# Squares built from the electrons' equations of motion: the π electrons of the molecule B=CC1=CC1

The molecule C₄H₅B (SMILES B=CC1=CC1, with its heavy atoms numbered from the left). Bond lengths in Å: B–C2 1.40; C3–C4 1.31. We keep 4 electrons in 4 atom-centred combinations of RHF/6-31G* orbitals, and freeze the other 30. They are 1 = p(B), 2 = p(C2), 3 = p(C3), 4 = p(C4). Only the Coulomb integrals (pp|qq) are kept, and the mean field of the others is included in h.

H = Σ h_pq E_pq + ½ Σ (pq|rs) (E_pq E_rs − δ_qr E_ps), where E_pq = a†_p↑ a_q↑ + a†_p↓ a_q↓. It is defined by these rounded integrals, in units of 10 millihartree, with h_pq = h_qp and (pq|rs) = (qp|rs) = (rs|pq). Any others are zero.
h11 = −88, h22 = −120, h33 = −123, h44 = −105, h12 = −14, h13 = 1, h23 = −14, h24 = 3, h34 = −16
(11|11) = 49, (11|22) = 31, (11|33) = 19, (11|44) = 13, (22|22) = 63, (22|33) = 32, (22|44) = 19, (33|33) = 64, (33|44) = 34, (44|44) = 60

Proved bounds are rounded outwards, and the gaps between them come from the printed numbers. Means, estimates and other approximate numbers below are rounded one at a time, so a list of them can miss its exact total in the last digit, and one that shows as zero may just be small. The bounds and gains that are used to compare choices come from unrounded coefficients, so a proof with rounded ones can differ from them. Choices that are combined are tuned again together, so their gains do not simply add.

The aim is to bound the lowest energy E of 4 electrons from below, with one pair of squares for each spin orbital. Write a1 = a_1↑, s1↓ = 2 a†_1↓ a_1↓ − 1, z1 = E_11 − 1, T12 = E_12 + E_21 and |A|² = A†A. In these terms,
H = −288 − 0.5 z1 − 6.5 z2 − 6 z3 − 9 z4 − 14 T12 + T13 − 14 T23 + 3 T24 − 16 T34 + 24.5 z1² + 31.5 z2² + 32 z3² + 30 z4² + 31 z1 z2 + 19 z1 z3 + 13 z1 z4 + 32 z2 z3 + 19 z2 z4 + 34 z3 z4

## A trial state

For an upper bound use a Gutzwiller state ψ. Start from the determinant with these molecular orbitals, given as unnormalized combinations of orbitals 1 to 4:
two electrons in each of (−1, 1, 7, 10) and (10, 9, 3, −1)
Expand it in occupations of the original orbitals, and multiply each term by g_p for every doubly occupied p, with g = (0.5, 0.9, 0.9, 0.5).
Summing exactly over its determinants gives, after rounding,
⟨z⟩ ≈ (−0.12, 0.05, 0.00, 0.06), with the variances (0.31, 0.35, 0.35, 0.31)
⟨T12⟩ ≈ 1.74, ⟨T13⟩ ≈ 0.15, ⟨T23⟩ ≈ 0.67, ⟨T24⟩ ≈ −0.18, ⟨T34⟩ ≈ 1.74
and E ≤ −331.93.

## The squares

The commutator [a_p, H] is a sum of hops h_pq a_q, plus a_p times the potential of the other electrons. Take an operator of that form, with adjustable coefficients:
B_p = (φ_p + Δ_p s_p↓) a_p + Σ f_pq a_q, with φ_p = v_p + Σ Λ_pq z_q, and both sums over q ≠ p.
If B_p were exactly [a_p, H − μN], and removing an electron from p and adding one to it each cost a sharp energy w, measured from the chemical potential μ, then w a_p + B_p and w a_p† − B_p† would both annihilate the ground state. Scaling w and B_p together only changes the weight of their squares, so our w needn't be that energy. So let G_p be (|w a_p + B_p|² + |w a_p† − B_p†|²)/4w, plus the same with the spins exchanged. Its terms with six fermion operators cancel, and expanding gives
G_p = w/2 + ½ Σ f_pq (1 − Λ_pq/2w) T_pq + Δ_p (2 z_p² − 1) + (1 + Δ_p/w) φ_p z_p + (Σ f_pq² + Δ_p² + φ_p²)/2w ≥ 0.
We allow an f_pq only where h_pq isn't zero. Then f_pq + f_qp ≈ 2 h_pq would pay for a whole hop, though it is usually best to pay for only part. Each Δ_p takes 2 Δ_p z_p² out of the repulsion, and the constant is least when w² ≈ Σ f_pq² + Δ_p² + v_p². Whatever hopping is left over can still be bounded by filling levels, and whatever repulsion is left over can be dropped, so long as it stays positive.

## Using only each orbital's own repulsion

Begin with every Λ = 0. For charges that add up to zero, the repulsion is at least about 11.0 Σ z², so equal Δ could be at most about 5.5. Tuning all the coefficients numerically, and keeping the best of five attempts after rounding, gives
w1 = 5.7, B1 = (1.4 + 3.3 s1↓) a1 − 4.6 a2
w2 = 27.3, B2 = (−2.6 + 6.5 s2↓) a2 − 21.9 a1 − 14.5 a3 + 2.8 a4
w3 = 21.5, B3 = (−0.1 + 4.1 s3↓) a3 + 0.1 a1 − 11.4 a2 − 17.7 a4
w4 = 14.6, B4 = (−1.6 + 8.1 s4↓) a4 + 1.5 a2 − 12 a3

Expanded and rounded, without the terms that round to zero, these give
G1 ≈ 2.5 + 2.2 z1 − 2.3 T12 + 6.6 z1²
G2 ≈ 20.8 − 3.2 z2 − 11 T12 − 7.3 T23 + 1.4 T24 + 13 z2²
G3 ≈ 17.3 − 0.1 z3 + 0.1 T13 − 5.7 T23 − 8.9 T34 + 8.2 z3²
G4 ≈ 6.5 − 2.5 z4 + 0.8 T24 − 6 T34 + 16.2 z4²

What the unrounded G leave is
H − Σ G ≈ −335.3 − 2.7 z1 − 3.3 z2 − 5.9 z3 − 6.5 z4 − 0.8 T12 + T13 − 1.1 T23 + 0.9 T24 − 1.2 T34 + 17.9 z1² + 18.5 z2² + 23.8 z3² + 13.8 z4² + 31 z1 z2 + 19 z1 z3 + 13 z1 z4 + 32 z2 z3 + 19 z2 z4 + 34 z3 z4
Exact elimination shows that its quadratic part W(z), before rounding, is nonnegative for charges that add up to zero, so we can drop the square W(z − m), with the tuned centre m = (−0.14, 0.07, −0.01, 0.08), which has the same sum as z. With the unrounded coefficients, that leaves a constant of at least −317.7 and a matrix of terms in the E_pq whose eigenvalues, rounded down, are −6.15, −4.93, −4.86 and −1.8. Filling the lowest gives E ≥ −317.7 − 2·6.15 − 2·4.93 = −339.86.

The lower bound is at most 7.93 below the upper bound. Evaluating each nonnegative part in ψ shows where that slack lies.

| part | slack |
| --- | --- |
| G1 | 0.44 |
| G2 | 1.08 |
| G3 | 0.97 |
| G4 | 0.95 |
| the dropped square W(z − m) | 4.04 |
| the one-electron part, above its minimum | 0.44 |
| rounding of the total and of the rows above | 0.01 |

## Adding the other orbitals' charges

The Δ are limited by the patterns of charges on which W nearly vanishes, and it is smallest on about (0.7, −1.0, 1.0, −0.7). These squares make each charge fluctuate, but say nothing about how different charges are correlated, so the bound acts as if they fluctuated together in the cheapest way. A term Λ_pq lets G_p limit the covariance of z_p and z_q, so it should help most where the covariance that the bound assumes is furthest from that in ψ. The table has every pair. The last column is the gain from allowing that pair's two Λ (computed, allowing several squares for each orbital, and not proved).

| pair | covariance that the bound assumes | in ψ | gain |
| --- | --- | --- | --- |
| 1–2 | −0.28 | −0.28 | 1.08 |
| 1–3 | 0.29 | −0.01 | 2.03 |
| 1–4 | −0.21 | −0.02 | 1.53 |
| 2–3 | −0.39 | −0.06 | 2.00 |
| 2–4 | 0.29 | −0.01 | 2.07 |
| 3–4 | −0.30 | −0.28 | 1.07 |

A pair can help with others though not alone, so we start from all those in the table, and leave out each in turn, smallest gain first, if 90% of their combined gain remains. With several squares still allowed, all the pairs in the table would together gain about 3.19, and 2–3 and 2–4 alone give 2.96 of that. With nothing rounded and no margin left for rounding, the whole table would raise the bound from about −339.56 to −336.37 (computed, not proved). Tuning again as before, with just one G for each orbital, gives
w1 = 1, B1 = (0.2 + 0.6 s1↓) a1 − 0.8 a2
w2 = 32.6, B2 = (−4.4 + 11.3 s2↓ + 13.8 z3 + 10.9 z4) a2 − 25.5 a1 − 14 a3 + 3.4 a4
w3 = 29.1, B3 = (−0.2 + 7.9 s3↓ + 1.9 z2) a3 + 0.3 a1 − 15.4 a2 − 23 a4
w4 = 9.1, B4 = (−1 + 5.3 s4↓ − 1.6 z2) a4 + 1.2 a2 − 7.2 a3

Expanded and rounded, without the terms that round to zero, these give
G1 ≈ 0.4 + 0.3 z1 − 0.4 T12 + 1.2 z1²
G2 ≈ 20.4 − 5.9 z2 − 1.9 z3 − 1.5 z4 − 12.8 T12 − 5.5 T23 + 1.4 T24 + 22.6 z2² + 2.9 z3² + 1.8 z4² + 18.6 z2 z3 + 14.7 z2 z4 + 4.6 z3 z4
G3 ≈ 20.9 − 0.3 z3 + 0.2 T13 − 7.4 T23 − 11.5 T34 + 0.1 z2² + 15.8 z3² + 2.4 z2 z3
G4 ≈ 3.8 + 0.2 z2 − 1.6 z4 + 0.7 T24 − 3.6 T34 + 0.1 z2² + 10.6 z4² − 2.5 z2 z4

What the unrounded G leave is
H − Σ G ≈ −333.5 − 0.8 z1 − 0.7 z2 − 3.9 z3 − 5.9 z4 − 0.9 T12 + 0.9 T13 − T23 + 0.9 T24 − 0.9 T34 + 23.3 z1² + 8.7 z2² + 13.3 z3² + 17.6 z4² + 31 z1 z2 + 19 z1 z3 + 13 z1 z4 + 11 z2 z3 + 6.9 z2 z4 + 29.4 z3 z4
Exact elimination shows that its quadratic part W(z), before rounding, is nonnegative for charges that add up to zero, so we can drop the square W(z − m), with the tuned centre m = (−0.16, 0.06, 0.09, 0.01), which has the same sum as z. With the unrounded coefficients, that leaves a constant of at least −317.37 and a matrix of terms in the E_pq whose eigenvalues, rounded down, are −5.62, −4.63, −4.59 and −1.54. Filling the lowest gives E ≥ −317.37 − 2·5.62 − 2·4.63 = −337.87.

The lower bound is at most 5.94 below the upper bound. Evaluating each nonnegative part in ψ shows where that slack lies.

| part | slack |
| --- | --- |
| G1 | 0.08 |
| G2 | 0.92 |
| G3 | 1.26 |
| G4 | 0.74 |
| the dropped square W(z − m) | 2.52 |
| the one-electron part, above its minimum | 0.41 |
| rounding of the total and of the rows above | 0.01 |

## Result

So −337.87 ≤ E ≤ −331.93 is proved for this Hamiltonian. The window is 5.94 wide (about 59 millihartree). Diagonalizing in floating point gives E ≈ −332.21, which isn't part of the proof.

# The same method for the π electrons of the molecule B=CC1=CC1 with its C2–C3 bond stretched to 1.90 Å

The molecule C₄H₅B (SMILES B=CC1=CC1, with its heavy atoms numbered from the left), with its C2–C3 bond stretched from 1.42 to 1.90 Å. Bond lengths in Å: B–C2 1.40; C3–C4 1.31. We keep 4 electrons in 4 atom-centred combinations of RHF/6-31G* orbitals, and freeze the other 30. They are 1 = p(B), 2 = p(C2), 3 = p(C3), 4 = p(C4). Only the Coulomb integrals (pp|qq) are kept, and the mean field of the others is included in h.

H = Σ h_pq E_pq + ½ Σ (pq|rs) (E_pq E_rs − δ_qr E_ps), where E_pq = a†_p↑ a_q↑ + a†_p↓ a_q↓. It is defined by these rounded integrals, in units of 10 millihartree, with h_pq = h_qp and (pq|rs) = (qp|rs) = (rs|pq). Any others are zero.
h11 = −84, h22 = −112, h33 = −114, h44 = −101, h12 = −14, h23 = −6, h24 = 2, h34 = −15
(11|11) = 49, (11|22) = 31, (11|33) = 17, (11|44) = 12, (22|22) = 62, (22|33) = 26, (22|44) = 16, (33|33) = 62, (33|44) = 34, (44|44) = 61

The aim is to bound the lowest energy E of 4 electrons from below, with one pair of squares for each spin orbital. Write a1 = a_1↑, s1↓ = 2 a†_1↓ a_1↓ − 1, z1 = E_11 − 1, T12 = E_12 + E_21 and |A|² = A†A. In these terms,
H = −275 + 0.5 z1 − 8 z2 − 6 z3 − 8.5 z4 − 14 T12 − 6 T23 + 2 T24 − 15 T34 + 24.5 z1² + 31 z2² + 31 z3² + 30.5 z4² + 31 z1 z2 + 17 z1 z3 + 12 z1 z4 + 26 z2 z3 + 16 z2 z4 + 34 z3 z4

## A trial state

For an upper bound use a Gutzwiller state ψ. Start from the determinant with these molecular orbitals, given as unnormalized combinations of orbitals 1 to 4:
two electrons in each of (−1, 0, 14, 20) and (20, 20, 2, −1)
Expand it in occupations of the original orbitals, and multiply each term by g_p for every doubly occupied p, with g = (0.55, 0.85, 0.85, 0.5).
Summing exactly over its determinants gives, after rounding,
⟨z⟩ ≈ (−0.14, 0.13, −0.05, 0.06), with the variances (0.32, 0.32, 0.30, 0.30)
⟨T12⟩ ≈ 1.84, ⟨T23⟩ ≈ 0.21, ⟨T24⟩ ≈ −0.09, ⟨T34⟩ ≈ 1.82
and E ≤ −313.96.

## Using only each orbital's own repulsion

Begin with every Λ = 0. For charges that add up to zero, the repulsion is at least about 11.4 Σ z², so equal Δ could be at most about 5.7. Tuning all the coefficients numerically, and keeping the best of five attempts after rounding, gives
w1 = 3.9, B1 = (1 + 1.7 s1↓) a1 − 3.4 a2
w2 = 27.9, B2 = (−4.1 + 8.7 s2↓) a2 − 24.6 a1 − 9.3 a3 + 2.1 a4
w3 = 8, B3 = (0.1 + 2.2 s3↓) a3 − 2.7 a2 − 7.3 a4
w4 = 25.2, B4 = (−2.6 + 10.5 s4↓) a4 + 1.9 a2 − 22.7 a3

Expanded and rounded, without the terms that round to zero, these give
G1 ≈ 2.2 + 1.4 z1 − 1.7 T12 + 3.4 z1²
G2 ≈ 19.4 − 5.4 z2 − 12.3 T12 − 4.7 T23 + 1.1 T24 + 17.4 z2²
G3 ≈ 5.9 + 0.1 z3 − 1.4 T23 − 3.7 T34 + 4.4 z3²
G4 ≈ 14.7 − 3.7 z4 + T24 − 11.4 T34 + 21 z4²

What the unrounded G leave is
H − Σ G ≈ −317.2 − 0.9 z1 − 2.6 z2 − 6.1 z3 − 4.8 z4 + 21.1 z1² + 13.6 z2² + 26.6 z3² + 9.5 z4² + 31 z1 z2 + 17 z1 z3 + 12 z1 z4 + 26 z2 z3 + 16 z2 z4 + 34 z3 z4
Exact elimination shows that its quadratic part W(z), before rounding, is nonnegative for charges that add up to zero, so we can drop the square W(z − m), with the tuned centre m = (0.02, −0.1, 0.24, −0.16), which has the same sum as z. With the unrounded coefficients, that leaves a constant of at least −313.26 and a matrix of terms in the E_pq whose eigenvalues, rounded down, are −1.06, −1.06, −1.05 and −1.04. Filling the lowest gives E ≥ −313.26 − 2·1.06 − 2·1.06 = −317.5.

The lower bound is at most 3.54 below the upper bound.

| part | slack |
| --- | --- |
| G1 | 0.06 |
| G2 | 0.89 |
| G3 | 0.31 |
| G4 | 0.15 |
| the dropped square W(z − m) | 2.08 |
| the one-electron part, above its minimum | 0.05 |

## Adding the other orbitals' charges

The Δ are limited by the patterns of charges on which W nearly vanishes, and it is smallest on about (−0.9, 1.0, −1.0, 0.9). The table has every pair. The last column is the gain from allowing that pair's two Λ (computed, allowing several squares for each orbital, and not proved).

| pair | covariance that the bound assumes | in ψ | gain |
| --- | --- | --- | --- |
| 1–2 | −0.30 | −0.32 | 0.48 |
| 1–3 | 0.31 | 0.00 | 1.46 |
| 1–4 | −0.28 | 0.00 | 1.31 |
| 2–3 | −0.35 | −0.01 | 1.45 |
| 2–4 | 0.31 | 0.00 | 1.47 |
| 3–4 | −0.32 | −0.30 | 0.47 |

A pair can help with others though not alone, so we start from all those in the table, and leave out each in turn, smallest gain first, if 90% of their combined gain remains. With several squares still allowed, all the pairs in the table would together gain about 2.01, and 2–3 and 2–4 alone give 1.93 of that. With nothing rounded and no margin left for rounding, the whole table would raise the bound from about −317.27 to −315.26 (computed, not proved). Tuning again as before, with just one G for each orbital, gives
w1 = 1, B1 = (0.3 + 0.4 s1↓) a1 − 0.9 a2
w2 = 31.2, B2 = (−5.9 + 11.6 s2↓ + 15.2 z3 + 13.7 z4) a2 − 27.1 a1 − 7.9 a3 + 2.7 a4
w3 = 18.8, B3 = (0.1 + 6.5 s3↓ + 0.8 z2) a3 − 6.2 a2 − 16.5 a4
w4 = 15.3, B4 = (−1.6 + 7 s4↓ − 1.5 z2) a4 + 1.8 a2 − 13.5 a3

Expanded and rounded, without the terms that round to zero, these give
G1 ≈ 0.6 + 0.4 z1 − 0.5 T12 + 0.8 z1²
G2 ≈ 19.6 − 8.1 z2 − 2.9 z3 − 2.6 z4 − 13.6 T12 − 3 T23 + 1.1 T24 + 23.2 z2² + 3.7 z3² + 3 z4² + 20.9 z2 z3 + 18.8 z2 z4 + 6.7 z3 z4
G3 ≈ 12.3 + 0.1 z3 − 3 T23 − 8.3 T34 + 13 z3² + 1.1 z2 z3
G4 ≈ 8.4 + 0.2 z2 − 2.3 z4 + 0.9 T24 − 6.8 T34 + 0.1 z2² + 14 z4² − 2.2 z2 z4

What the unrounded G leave is
H − Σ G ≈ −315.9 + 0.1 z1 − 0.1 z2 − 3.3 z3 − 3.6 z4 + 23.7 z1² + 7.7 z2² + 14.3 z3² + 13.5 z4² + 31 z1 z2 + 17 z1 z3 + 12 z1 z4 + 4.1 z2 z3 − 0.6 z2 z4 + 27.3 z3 z4
Exact elimination shows that its quadratic part W(z), before rounding, is nonnegative for charges that add up to zero, so we can drop the square W(z − m), with the tuned centre m = (0.11, −0.2, 0.08, 0.01), which has the same sum as z. With the unrounded coefficients, that leaves a constant of at least −317.87 and a matrix of terms in the E_pq whose eigenvalues, rounded down, are 0.32, 0.35, 0.57 and 0.58. Filling the lowest gives E ≥ −317.87 + 2·0.32 + 2·0.35 = −316.53.

The lower bound is at most 2.57 below the upper bound.

| part | slack |
| --- | --- |
| G1 | 0.01 |
| G2 | 0.67 |
| G3 | 0.60 |
| G4 | 0.18 |
| the dropped square W(z − m) | 0.60 |
| the one-electron part, above its minimum | 0.49 |
| rounding of the total and of the rows above | 0.02 |

## Result

So −316.53 ≤ E ≤ −313.96 is proved for this Hamiltonian. The window is 2.57 wide (about 26 millihartree). Diagonalizing in floating point gives E ≈ −314.07, which isn't part of the proof.

# The same method for the π electrons of the molecule B=CC1=CC1 with its C2–C3 bond stretched to 3.10 Å

The molecule C₄H₅B (SMILES B=CC1=CC1, with its heavy atoms numbered from the left), with its C2–C3 bond stretched from 1.42 to 3.10 Å. Bond lengths in Å: B–C2 1.40; C3–C4 1.31. We keep 4 electrons in 4 atom-centred combinations of RHF/6-31G* orbitals, and freeze the other 30. They are 1 = p(B), 2 = p(C2), 3 = p(C3), 4 = p(C4). Only the Coulomb integrals (pp|qq) are kept, and the mean field of the others is included in h.

H = Σ h_pq E_pq + ½ Σ (pq|rs) (E_pq E_rs − δ_qr E_ps), where E_pq = a†_p↑ a_q↑ + a†_p↓ a_q↓. It is defined by these rounded integrals, in units of 10 millihartree, with h_pq = h_qp and (pq|rs) = (qp|rs) = (rs|pq). Any others are zero.
h11 = −77, h22 = −100, h33 = −99, h44 = −96, h12 = −13, h23 = −1, h34 = −15
(11|11) = 49, (11|22) = 31, (11|33) = 12, (11|44) = 10, (22|22) = 61, (22|33) = 17, (22|44) = 12, (33|33) = 62, (33|44) = 34, (44|44) = 60

The aim is to bound the lowest energy E of 4 electrons from below, with one pair of squares for each spin orbital. Write a1 = a_1↑, s1↓ = 2 a†_1↓ a_1↓ − 1, z1 = E_11 − 1, T12 = E_12 + E_21 and |A|² = A†A. In these terms,
H = −256 + 0.5 z1 − 9.5 z2 − 5 z3 − 10 z4 − 13 T12 − T23 − 15 T34 + 24.5 z1² + 30.5 z2² + 31 z3² + 30 z4² + 31 z1 z2 + 12 z1 z3 + 10 z1 z4 + 17 z2 z3 + 12 z2 z4 + 34 z3 z4

## A trial state

For an upper bound use a Gutzwiller state ψ. Start from the determinant with these molecular orbitals, given as unnormalized combinations of orbitals 1 to 4:
two electrons in each of (0, 0, 4, 5) and (4, 5, 0, 0)
Expand it in occupations of the original orbitals, and multiply each term by g_p for every doubly occupied p, with g = (0.6, 0.7, 0.7, 0.6).
Summing exactly over its determinants gives, after rounding,
⟨z⟩ ≈ (−0.18, 0.18, −0.09, 0.09), with the variances (0.30, 0.30, 0.30, 0.30)
⟨T12⟩ ≈ 1.81, ⟨T23⟩ ≈ 0.00, ⟨T34⟩ ≈ 1.82
and E ≤ −292.90.

## Using only each orbital's own repulsion

Begin with every Λ = 0. For charges that add up to zero, the repulsion is at least about 11.68 Σ z², so equal Δ could be at most about 5.8. Tuning all the coefficients numerically, and keeping the best of five attempts after rounding, gives
w1 = 20.1, B1 = (5.5 + 7.7 s1↓) a1 − 18.2 a2
w2 = 8.6, B2 = (−1.9 + 3.4 s2↓) a2 − 7.8 a1 − 0.6 a3
w3 = 21.8, B3 = (1.9 + 8.4 s3↓) a3 − 1.4 a2 − 20 a4
w4 = 10.9, B4 = (−1.6 + 4.2 s4↓) a4 − 10 a3

Expanded and rounded, without the terms that round to zero, these give
G1 ≈ 12.8 + 7.6 z1 − 9.1 T12 + 15.4 z1²
G2 ≈ 5.3 − 2.7 z2 − 3.9 T12 − 0.3 T23 + 6.8 z2²
G3 ≈ 13.4 + 2.6 z3 − 0.7 T23 − 10 T34 + 16.8 z3²
G4 ≈ 6.8 − 2.2 z4 − 5 T34 + 8.4 z4²

What the unrounded G leave is
H − Σ G ≈ −294.3 − 7.1 z1 − 6.8 z2 − 7.6 z3 − 7.8 z4 + 9.1 z1² + 23.7 z2² + 14.2 z3² + 21.6 z4² + 31 z1 z2 + 12 z1 z3 + 10 z1 z4 + 17 z2 z3 + 12 z2 z4 + 34 z3 z4
Exact elimination shows that its quadratic part W(z), before rounding, is nonnegative for charges that add up to zero, so we can drop the square W(z − m), with the tuned centre m = (0.1, −0.11, 0.07, −0.06), which has the same sum as z. With the unrounded coefficients, that leaves a constant of at least −260.74 and a matrix of terms in the E_pq whose eigenvalues, rounded down, are −8.5, −8.46, −8.36 and −8.32. Filling the lowest gives E ≥ −260.74 − 2·8.5 − 2·8.46 = −294.66.

The lower bound is at most 1.76 below the upper bound.

| part | slack |
| --- | --- |
| G1 | 0.12 |
| G2 | 0.07 |
| G3 | 0.09 |
| G4 | 0.02 |
| the dropped square W(z − m) | 1.15 |
| the one-electron part, above its minimum | 0.30 |
| rounding of the total and of the rows above | 0.01 |

## Adding the other orbitals' charges

The Δ are limited by the patterns of charges on which W nearly vanishes, and it is smallest on about (1.0, −0.8, 0.3, −0.4). The table has every pair. The last column is the gain from allowing that pair's two Λ (computed, allowing several squares for each orbital, and not proved).

| pair | covariance that the bound assumes | in ψ | gain |
| --- | --- | --- | --- |
| 1–2 | −0.29 | −0.30 | 0.03 |
| 1–3 | 0.30 | 0.00 | 0.84 |
| 1–4 | −0.30 | 0.00 | 0.85 |
| 2–3 | −0.30 | 0.00 | 0.85 |
| 2–4 | 0.30 | 0.00 | 0.85 |
| 3–4 | −0.30 | −0.30 | 0.02 |

A pair can help with others though not alone, so we start from all those in the table, and leave out each in turn, smallest gain first, if 90% of their combined gain remains. With several squares still allowed, all the pairs in the table would together gain about 0.90, and 2–4 alone gives 0.85 of that. With nothing rounded and no margin left for rounding, the whole table would raise the bound from about −294.14 to −293.24 (computed, not proved). Tuning again as before, with just one G for each orbital, gives
w1 = 14.1, B1 = (4 + 5.7 s1↓) a1 − 12.7 a2
w2 = 14.9, B2 = (−3.2 + 6.2 s2↓ − z4) a2 − 13.3 a1 − a3
w3 = 15.8, B3 = (1.3 + 6.4 s3↓) a3 − a2 − 14.4 a4
w4 = 17.1, B4 = (−2.4 + 6.9 s4↓ − 1.2 z2) a4 − 15.6 a3

Expanded and rounded, without the terms that round to zero, these give
G1 ≈ 8.8 + 5.6 z1 − 6.4 T12 + 11.4 z1²
G2 ≈ 8.9 − 4.5 z2 + 0.2 z4 − 6.7 T12 − 0.5 T23 + 12.4 z2² − 1.4 z2 z4
G3 ≈ 9.4 + 1.8 z3 − 0.5 T23 − 7.2 T34 + 12.8 z3²
G4 ≈ 10.3 + 0.2 z2 − 3.4 z4 − 7.8 T34 + 13.8 z4² − 1.7 z2 z4

What the unrounded G leave is
H − Σ G ≈ −293.4 − 5.1 z1 − 5.1 z2 − 6.8 z3 − 6.8 z4 + 13.1 z1² + 18.1 z2² + 18.2 z3² + 16.2 z4² + 31 z1 z2 + 12 z1 z3 + 10 z1 z4 + 17 z2 z3 + 15.1 z2 z4 + 34 z3 z4
Exact elimination shows that its quadratic part W(z), before rounding, is nonnegative for charges that add up to zero, so we can drop the square W(z − m), with the tuned centre m = (−0.06, 0.02, −0.01, 0.05), which has the same sum as z. With the unrounded coefficients, that leaves a constant of at least −270.33 and a matrix of terms in the E_pq whose eigenvalues, rounded down, are −5.88, −5.87, −5.69 and −5.69. Filling the lowest gives E ≥ −270.33 − 2·5.88 − 2·5.87 = −293.83.

The lower bound is at most 0.93 below the upper bound.

| part | slack |
| --- | --- |
| G1 | 0.09 |
| G2 | 0.14 |
| G3 | 0.07 |
| G4 | 0.05 |
| the dropped square W(z − m) | 0.19 |
| the one-electron part, above its minimum | 0.39 |

## Result

So −293.83 ≤ E ≤ −292.90 is proved for this Hamiltonian. The window is 0.93 wide (about 9.3 millihartree). Diagonalizing in floating point gives E ≈ −292.97, which isn't part of the proof.

# The same method for the out-of-plane π electrons of propynal with its C3–H6 bond stretched to 1.30 Å

Propynal (C₃H₂O, SMILES C#CC=O, with its heavy atoms numbered from the left), with its C3–H6 bond stretched from 1.11 to 1.30 Å. Bond lengths in Å: C1–C2, C3–O 1.20. We keep 4 electrons in 4 atom-centred combinations of RHF/6-31G orbitals, and freeze the other 24. They are 1 = p(C1), 2 = p(C2), 3 = p(C3), 4 = p(O). Only the Coulomb integrals (pp|qq) are kept, and the mean field of the others is included in h.

H = Σ h_pq E_pq + ½ Σ (pq|rs) (E_pq E_rs − δ_qr E_ps), where E_pq = a†_p↑ a_q↑ + a†_p↓ a_q↓. It is defined by these rounded integrals, in units of 5 millihartree, with h_pq = h_qp and (pq|rs) = (qp|rs) = (rs|pq). Any others are zero.
h11 = −210, h22 = −253, h33 = −264, h44 = −293, h12 = −37, h13 = 6, h14 = −1, h23 = −27, h24 = 4, h34 = −35
(11|11) = 127, (11|22) = 71, (11|33) = 38, (11|44) = 29, (22|22) = 130, (22|33) = 65, (22|44) = 43, (33|33) = 131, (33|44) = 74, (44|44) = 165

The aim is to bound the lowest energy E of 4 electrons from below, with one pair of squares for each spin orbital. Write a1 = a_1↑, s1↓ = 2 a†_1↓ a_1↓ − 1, z1 = E_11 − 1, T12 = E_12 + E_21 and |A|² = A†A. In these terms,
H = −700 − 8.5 z1 − 9 z2 − 21.5 z3 − 64.5 z4 − 37 T12 + 6 T13 − T14 − 27 T23 + 4 T24 − 35 T34 + 63.5 z1² + 65 z2² + 65.5 z3² + 82.5 z4² + 71 z1 z2 + 38 z1 z3 + 29 z1 z4 + 65 z2 z3 + 43 z2 z4 + 74 z3 z4

## A trial state

For an upper bound use a Gutzwiller state ψ. Start from the determinant with these molecular orbitals, given as unnormalized combinations of orbitals 1 to 4:
two electrons in each of (−5, 1, 23, 50) and (50, 38, 11, −1)
Expand it in occupations of the original orbitals, and multiply each term by g_p for every doubly occupied p, with g = (0.45, 1, 0.9, 0.4).
Summing exactly over its determinants gives, after rounding,
⟨z⟩ ≈ (−0.07, 0.04, −0.16, 0.20), with the variances (0.31, 0.34, 0.30, 0.28)
⟨T12⟩ ≈ 1.79, ⟨T13⟩ ≈ 0.15, ⟨T14⟩ ≈ −0.40, ⟨T23⟩ ≈ 0.51, ⟨T24⟩ ≈ −0.09, ⟨T34⟩ ≈ 1.70
and E ≤ −803.49.

## Using only each orbital's own repulsion

Begin with every Λ = 0. For charges that add up to zero, the repulsion is at least about 24.4 Σ z², so equal Δ could be at most about 12.2. Tuning all the coefficients numerically, and keeping the best of five attempts after rounding, gives
w1 = 25.1, B1 = (4.4 + 13.6 s1↓) a1 − 20.4 a2 − 2 a3 + 4.3 a4
w2 = 29.5, B2 = (1 + 11.4 s2↓) a2 − 24 a1 − 12.8 a3 + 0.6 a4
w3 = 17.8, B3 = (3.2 + 7.4 s3↓) a3 − 1.4 a1 − 7.7 a2 − 14 a4
w4 = 47.6, B4 = (−19.6 + 26.2 s4↓) a4 + 8.2 a1 + 0.9 a2 − 37.5 a3

Expanded and rounded, without the terms that round to zero, these give
G1 ≈ 11.8 + 6.8 z1 − 10.2 T12 − T13 + 2.2 T14 + 27.2 z1²
G2 ≈ 18.1 + 1.4 z2 − 12 T12 − 6.4 T23 + 0.3 T24 + 22.8 z2²
G3 ≈ 10.6 + 4.5 z3 − 0.7 T13 − 3.9 T23 − 7 T34 + 14.8 z3²
G4 ≈ 24.3 − 30.4 z4 + 4.1 T14 + 0.5 T24 − 18.8 T34 + 52.4 z4²

What the unrounded G leave is
H − Σ G ≈ −764.8 − 15.3 z1 − 10.4 z2 − 26 z3 − 34.1 z4 − 14.8 T12 + 7.7 T13 − 7.3 T14 − 16.8 T23 + 3.3 T24 − 9.3 T34 + 36.3 z1² + 42.2 z2² + 50.7 z3² + 30.1 z4² + 71 z1 z2 + 38 z1 z3 + 29 z1 z4 + 65 z2 z3 + 43 z2 z4 + 74 z3 z4
Exact elimination shows that its quadratic part W(z), before rounding, is nonnegative for charges that add up to zero, so we can drop the square W(z − m), with the tuned centre m = (−0.02, −0.13, 0, 0.15), which has the same sum as z. With the unrounded coefficients, that leaves a constant of at least −672.09 and a matrix of terms in the E_pq whose eigenvalues, rounded down, are −42.51, −30.15, −30.08 and 9.39. Filling the lowest gives E ≥ −672.09 − 2·42.51 − 2·30.15 = −817.41.

The lower bound is at most 13.92 below the upper bound.

| part | slack |
| --- | --- |
| G1 | 0.61 |
| G2 | 1.11 |
| G3 | 0.72 |
| G4 | 1.38 |
| the dropped square W(z − m) | 6.35 |
| the one-electron part, above its minimum | 3.74 |
| rounding of the total and of the rows above | 0.01 |

## Adding the other orbitals' charges

The Δ are limited by the patterns of charges on which W nearly vanishes, and it is smallest on about (−0.9, 1.0, −0.9, 0.8). The table has every pair. The last column is the gain from allowing that pair's two Λ (computed, allowing several squares for each orbital, and not proved).

| pair | covariance that the bound assumes | in ψ | gain |
| --- | --- | --- | --- |
| 1–2 | −0.26 | −0.29 | 1.71 |
| 1–3 | 0.25 | −0.01 | 3.19 |
| 1–4 | −0.22 | −0.01 | 2.66 |
| 2–3 | −0.30 | −0.04 | 2.89 |
| 2–4 | 0.25 | −0.01 | 3.18 |
| 3–4 | −0.24 | −0.26 | 1.73 |

A pair can help with others though not alone, so we start from all those in the table, and leave out each in turn, smallest gain first, if 90% of their combined gain remains. With several squares still allowed, all the pairs in the table would together gain about 4.74, and 1–3 and 2–3 alone give 4.30 of that. Tuning again as before, with just one G for each orbital, gives
w1 = 29, B1 = (4.6 + 16.3 s1↓ − 3.2 z3) a1 − 23.5 a2 − 1.7 a3 + 3.7 a4
w2 = 28.6, B2 = (1.7 + 12.2 s2↓ + 3.4 z3) a2 − 23.1 a1 − 11 a3 + 0.1 a4
w3 = 10.9, B3 = (−0.9 + 3.8 s3↓ − 20 z1 − 17.5 z2) a3 − 1.2 a1 − 8 a2 − 8.5 a4
w4 = 58.2, B4 = (−24.2 + 32.9 s4↓) a4 + 7.5 a1 + 0.2 a2 − 45.7 a3

Expanded and rounded, without the terms that round to zero, these give
G1 ≈ 13 + 7.2 z1 − 0.5 z3 − 11.8 T12 − 0.9 T13 + 1.9 T14 + 32.6 z1² + 0.2 z3² − 5 z1 z3
G2 ≈ 16.2 + 2.4 z2 + 0.2 z3 − 11.6 T12 − 5.2 T23 + 0.1 T24 + 24.4 z2² + 0.2 z3² + 4.9 z2 z3
G3 ≈ 8.7 + 1.7 z1 + 1.4 z2 − 1.2 z3 − 1.2 T13 − 7.2 T23 − 4.3 T34 + 18.3 z1² + 14 z2² + 7.6 z3² + 32.1 z1 z2 − 27 z1 z3 − 23.6 z2 z3
G4 ≈ 29 − 37.9 z4 + 3.8 T14 + 0.1 T24 − 22.9 T34 + 65.8 z4²

What the unrounded G leave is
H − Σ G ≈ −766.8 − 17.3 z1 − 12.9 z2 − 20 z3 − 26.6 z4 − 13.7 T12 + 8 T13 − 6.6 T14 − 14.6 T23 + 3.9 T24 − 7.9 T34 + 12.6 z1² + 26.6 z2² + 57.5 z3² + 16.7 z4² + 38.9 z1 z2 + 70 z1 z3 + 29 z1 z4 + 83.8 z2 z3 + 43 z2 z4 + 74 z3 z4
Exact elimination shows that its quadratic part W(z), before rounding, is nonnegative for charges that add up to zero, so we can drop the square W(z − m), with the tuned centre m = (0.26, −0.17, −0.01, −0.08), which has the same sum as z. With the unrounded coefficients, that leaves a constant of at least −677.38 and a matrix of terms in the E_pq whose eigenvalues, rounded down, are −38.36, −29.48, −29.48 and 7.9. Filling the lowest gives E ≥ −677.38 − 2·38.36 − 2·29.48 = −813.06.

The lower bound is at most 9.57 below the upper bound.

| part | slack |
| --- | --- |
| G1 | 0.97 |
| G2 | 1.05 |
| G3 | 2.23 |
| G4 | 1.98 |
| the dropped square W(z − m) | 0.18 |
| the one-electron part, above its minimum | 3.16 |

## Result

So −813.06 ≤ E ≤ −803.49 is proved for this Hamiltonian. The window is 9.57 wide (about 48 millihartree). Diagonalizing in floating point gives E ≈ −803.85, which isn't part of the proof.